Pairing the squares of a quadratic Hamiltonian

A particle in the plane has coordinates x, y and momenta p, q, with [x, p] = [y, q] = i. Find the lowest energy E₀ of H = (p − y)² + (q − 2x)² + (2x − 2y + q)² + (3x + 3y)².

E₀ is rounded down, and the product state's energy is rounded up. Percentages come from the rounded numbers as printed.

Number the squared operators in order, with [Lⱼ, Lₖ] = icⱼₖ. Then Lⱼ² + Lₖ² ≥ |cⱼₖ|, the difference being (Lⱼ ± iLₖ)†(Lⱼ ± iLₖ). The pairings give
  c₁₂ = 2 − 1 = 1 and c₃₄ = −3: H ≥ 4
  c₁₃ = −2 − 1 = −3 and c₄₂ = 3: H ≥ 6
  c₁₄ = −3 and c₂₃ = 2: H ≥ 5

Rotating L₂, L₃ and L₄ keeps H, and turns the first pairing's bound into n·(e ± b) for any unit vector n, where e and b are the two columns above. A rotation of all four makes two pairs that commute with each other, so the best n is sharp. Here e + b = (−2, 0, −1) and e − b = (4, −6, −5), with squared lengths 5 and 77. So E₀ = √77 > 8.774.

With symmetrized products, H = 17x² + 10xy + 14y² − 2yp − 4yq + p² + 2q². The best centred product state has √(17·1) + √(14·2 − 2²) = 2√6 + √17 < 9.023, which is 2.8% too high, while the best plain pairing, 6, is 32% too low.